Exactly solvable pieces for the spin-3/2 Heisenberg model on the frustrated bilayer honeycomb lattice, J = (1/2, 1/2, 1)

Spins 3/2 sit on the infinite frustrated bilayer honeycomb lattice. Its 2D cell has four sites (A1 to A4), and A4(−1,0) is A4 shifted by (−1,0) cells. Each cell's 14 bonds form three symmetry classes:
class 1, J₁ = 1/2: A1–A4, A1–A4(−1,0), A1–A4(0,−1), A2–A3, A2–A3(1,0), A2–A3(0,1) (in a layer, making separate nets)
class 2, J₂ = 1/2: A1–A3, A2–A4 (rungs, making dimers)
class 3, J₃ = 1: A1–A2, A1–A2(−1,0), A1–A2(0,−1), A3–A4, A3–A4(−1,0), A3–A4(0,−1) (diagonals between the layers, making separate nets)
H = Σ J Sᵢ·Sⱼ counts each bond once, with ħ = 1. Bound the ground-state energy per site, e.

Decimal bounds are rounded outwards (lower ones down, upper ones up). Gaps and percentages come from the printed numbers.

Let cₖ be the mean of ⟨S·S⟩ over class k. The classes have 3/2, 1/2 and 3/2 bonds per site, so e = (3/4)c₁ + (1/4)c₂ + (3/2)c₃. An operator inequality on a small piece, averaged over its symmetry copies, constrains c₁, c₂ and c₃ in any state. Minimizing e under such constraints gives a lower bound. A piece's sites are numbered as listed, and a sum of spins shares its letter with its quantum number.

Single bonds allow −15/4 ≤ c₁, c₂, c₃ ≤ 9/4, so e ≥ −75/8, with the optimum c = (−15/4, −15/4, −15/4).

Stars.
(a) On the four-arm star {A1, A2, A3, A2(−1,0), A2(0,−1)}, K = S₂+S₃+S₄+S₅ and T = S₁+K give S₁·K = (1/2)T(T+1) − (1/2)K(K+1) − 15/8, with minimum −21/2 at (K, T) = (6, 9/2) (next −9 at (5, 7/2), then −15/2 at (4, 5/2)). Its bonds 1–3 (class 2) and 1–2, 1–4, 1–5 (class 3) give c₂ + 3c₃ ≥ −21/2, which the last optimum's −15 violates.
(b) On the six-arm star {A1, A2, A4, A2(−1,0), A2(0,−1), A4(−1,0), A4(0,−1)}, K = S₂+…+S₇ and T = S₁+K give S₁·K = (1/2)T(T+1) − (1/2)K(K+1) − 15/8, with minimum −15 at (K, T) = (9, 15/2) (next −27/2 at (8, 13/2), then −12 at (7, 11/2)). Its bonds 1–3, 1–6, 1–7 (class 1) and 1–2, 1–4, 1–5 (class 3) give 3c₁ + 3c₃ ≥ −15, which the last optimum's −45/2 violates.
By (a) and (b), e = (1/4)(c₂ + 3c₃) + (1/4)(3c₁ + 3c₃) ≥ −21/8 − 15/4 = −51/8, now at c = (−9/4, −9/4, −11/4).

Simplices.
(c) On the tetrahedron {A1, A2, A3, A4}, T = S₁+S₂+S₃+S₄ gives S₁·S₂ + S₁·S₃ + S₁·S₄ + S₂·S₃ + S₂·S₄ + S₃·S₄ = (1/2)T(T+1) − 15/2, with minimum −15/2 at T = 0 (next −13/2 at 1, then −9/2 at 2). Its bonds 1–4, 2–3 (class 1), 1–3, 2–4 (class 2) and 1–2, 3–4 (class 3) give 2c₁ + 2c₂ + 2c₃ ≥ −15/2, which the last optimum's −29/2 violates.
The new optimum also rests on a piece of an earlier kind.
(d) The four-arm star {A1, A2, A4, A2(−1,0), A2(0,−1)} has the levels of (a). Its bonds 1–3 (class 1) and 1–2, 1–4, 1–5 (class 3) give c₁ + 3c₃ ≥ −21/2, which the last optimum's −21/2 just meets.
By (d), (b) and (c), e = (3/8)(c₁ + 3c₃) + (1/24)(3c₁ + 3c₃) + (1/8)(2c₁ + 2c₂ + 2c₃) ≥ −63/16 − 5/8 − 15/16 = −11/2, now at c = (−9/4, 5/4, −11/4).

Complete multipartite pieces gain nothing, as c = (−9/4, 5/4, −11/4) still satisfies all 3 inequalities kept for these pieces, which aren't listed here.

Pieces with weighted inner bonds.
(e) On the 5-site piece {A1, A2(−1,0), A2(0,−1), A2, A4}, K = S₄+S₅, L = S₂+S₃+K and T = S₁+L give 2S₁·L + S₄·S₅ = T(T+1) − L(L+1) + (1/2)K(K+1) − 15/2, with minimum −75/4 at (K, L, T) = (2, 5, 7/2) and (3, 6, 9/2) (next −71/4 at (1, 4, 5/2)). Its bonds 1–5 (class 1), 4–5 (class 2) and 1–2, 1–3, 1–4 (class 3), counted with their weights, give 2c₁ + c₂ + 6c₃ ≥ −75/4, which the last optimum's −79/4 violates.
(f) On the three-triangle windmill {A1, A2, A4, A2(−1,0), A4(−1,0), A2(0,−1), A4(0,−1)}, K = S₂+S₃, L = S₄+S₅, M = S₆+S₇, N = K+L+M and T = S₁+N give 2S₁·N + S₆·S₇ + S₄·S₅ + S₂·S₃ = T(T+1) − N(N+1) + (1/2)M(M+1) + (1/2)L(L+1) + (1/2)K(K+1) − 15, with minimum −93/4 at (K, L, M, N, T) = (2, 2, 2, 6, 9/2), (2, 2, 3, 7, 11/2), (2, 3, 3, 8, 13/2) and (3, 3, 3, 9, 15/2) (next −89/4), up to swapping like groups of sites. Its bonds 1–3, 1–5, 1–7 (class 1), 2–3, 4–5, 6–7 (class 2) and 1–2, 1–4, 1–6 (class 3), counted with their weights, give 6c₁ + 3c₂ + 6c₃ ≥ −93/4, which the last optimum's −105/4 violates.
By (b), (e) and (f), e = (1/12)(3c₁ + 3c₃) + (3/16)(2c₁ + c₂ + 6c₃) + (1/48)(6c₁ + 3c₂ + 6c₃) ≥ −5/4 − 225/64 − 31/64 = −21/4, now at c = (−9/4, 9/4, −11/4).

Trial states give upper bounds.
Put A2 and A4 down and A1 and A3 up in every cell. Then 6 of 6, 0 of 2 and 6 of 6 bonds are antiparallel, so c = (−9/4, 9/4, −9/4) and e ≤ −9/2 = −4.5.
On each antiparallel bond of class 3, with i up and j down, now apply exp(−2iθ SˣᵢSʸⱼ), and write s = sin θ, u = cos θ. These gates commute, and a partner of spin S shortens a site's mean spin by u^(2S). Summing 2S over a site's partners gives m = 9. With g = uᵐ⁻¹, a gated bond's ⟨S·S⟩ is multiplied by gᵢgⱼ + s(gᵢ + gⱼ), and any other's by u^(2S) for each partner that its ends don't share:
  c₁ = −(9/4)u¹⁸
  c₂ = (9/4)u¹⁸
  c₃ = −(9/4)u¹⁶ − (9/2)su⁸
At s = 0.09, c ≈ (−2.0912, 2.0912, −2.5003) and e ≤ −4.7960.

Each row keeps the pieces above it, except in the last column. Gaps run from the exact fractions above to the −4.7960 of the gated state, relative to its magnitude.
pieces added | inequalities kept for these pieces (the strongest for each left side) | e ≥ | gap | e ≥ from these and single bonds
single bonds | 6 | −9.3750 | 95% | −9.3750
stars | 17 | −6.3750 | 33% | −6.3750
simplices | 1 | −5.5000 | 15% | −6.7500
complete multipartite pieces | 3 | −5.5000 | 15% | −7.1250
pieces with weighted inner bonds | 259 | −5.2500 | 9.5% | −5.2500
The last column also rests on:
  2c₂ + 2c₃ ≥ −12, from equal weights on the square {A1, A4, A2, A3} (opposite corners first)
  6c₁ + 6c₃ ≥ −30, from equal weights on the complete bipartite graph of 2 + 6 sites {A1, A3, A2, A4, A2(−1,0), A2(0,−1), A4(−1,0), A4(0,−1)}
  for simplices, e = (1/2)(−c₂) + (3/4)c₃ + (3/8)(2c₁ + 2c₂ + 2c₃) ≥ −9/8 − 45/16 − 45/16 = −27/4
  for complete multipartite pieces, e = (1/2)c₃ + (1/8)(2c₂ + 2c₃) + (1/8)(6c₁ + 6c₃) ≥ −15/8 − 3/2 − 15/4 = −57/8
  for pieces with weighted inner bonds, e = (1/8)(−c₂) + (3/16)(2c₁ + c₂ + 6c₃) + (1/16)(6c₁ + 3c₂ + 6c₃) ≥ −9/32 − 225/64 − 93/64 = −21/4
Of the inequalities kept in all rows together, 272 aren't printed above, as no bound in the table needs them.

So −5.2500 ≤ e ≤ −4.7960. The gated state leaves slack 1.2255 in (b), 1.6570 in (e) and 1.9746 in (f). Multiplied by 1/12, 3/16 and 1/48, that is 22.5%, 68.4% and 9.1% of the gap of 0.4540. With e ≤ −4.7960, single bonds and the lettered inequalities force −2.856 ≤ c₁ ≤ −0.434; c₂ ≥ −0.403; −3.356 ≤ c₃ ≤ −2.144.

Varying J₂ alone also uses:
  3c₃ ≥ −33/4, from equal weights on the three-arm star {A1, A2, A2(−1,0), A2(0,−1)}
  3c₁ + 4c₂ + 12c₃ ≥ −141/4, from weights 4 (1–2, 1–3, 1–4, 1–5) and 1 (2–3, 2–4, 2–5) on the 5-site piece {A1, A3, A2, A2(−1,0), A2(0,−1)}
  9c₁ + 10c₂ + 30c₃ ≥ −351/4, from weights 10 (1–2, 1–3, 1–4, 1–5) and 3 (2–3, 2–4, 2–5) on the 5-site piece {A1, A3, A2, A2(−1,0), A2(0,−1)}
  6c₁ + 4c₂ + 6c₃ ≥ −21, from weights 1 (1–2, 1–3, 1–4, 1–5, 1–6, 1–7, 1–8, 2–3, 2–4, 2–5, 2–6, 2–7, 2–8, 3–4, 5–6, 7–8) on the 8-site piece {A1, A3, A2, A4, A2(−1,0), A4(−1,0), A2(0,−1), A4(0,−1)}
  30c₁ + 28c₂ + 30c₃ ≥ −105, from weights 7 (1–2, 3–4, 5–6, 7–8) and 5 (1–3, 1–4, 1–5, 1–6, 1–7, 1–8, 2–3, 2–4, 2–5, 2–6, 2–7, 2–8) on the 8-site piece {A1, A3, A2, A4, A2(−1,0), A4(−1,0), A2(0,−1), A4(0,−1)}
The bound is then a broken line:
J₂ | optimal c | e ≥
0 to 1 | (−9/4, 9/4, −11/4) | −93/16 + (9/8)J₂
1 to 9/7 | (−1, 3/8, −11/4) | −39/8 + (3/16)J₂
9/7 to 53/35 | (−23/28, 0, −75/28) | −519/112
53/35 to 8/5 | (1/4, −5/4, −31/12) | −59/16 − (5/8)J₂
8/5 to 2 | (9/4, −15/4, −9/4) | −27/16 − (15/8)J₂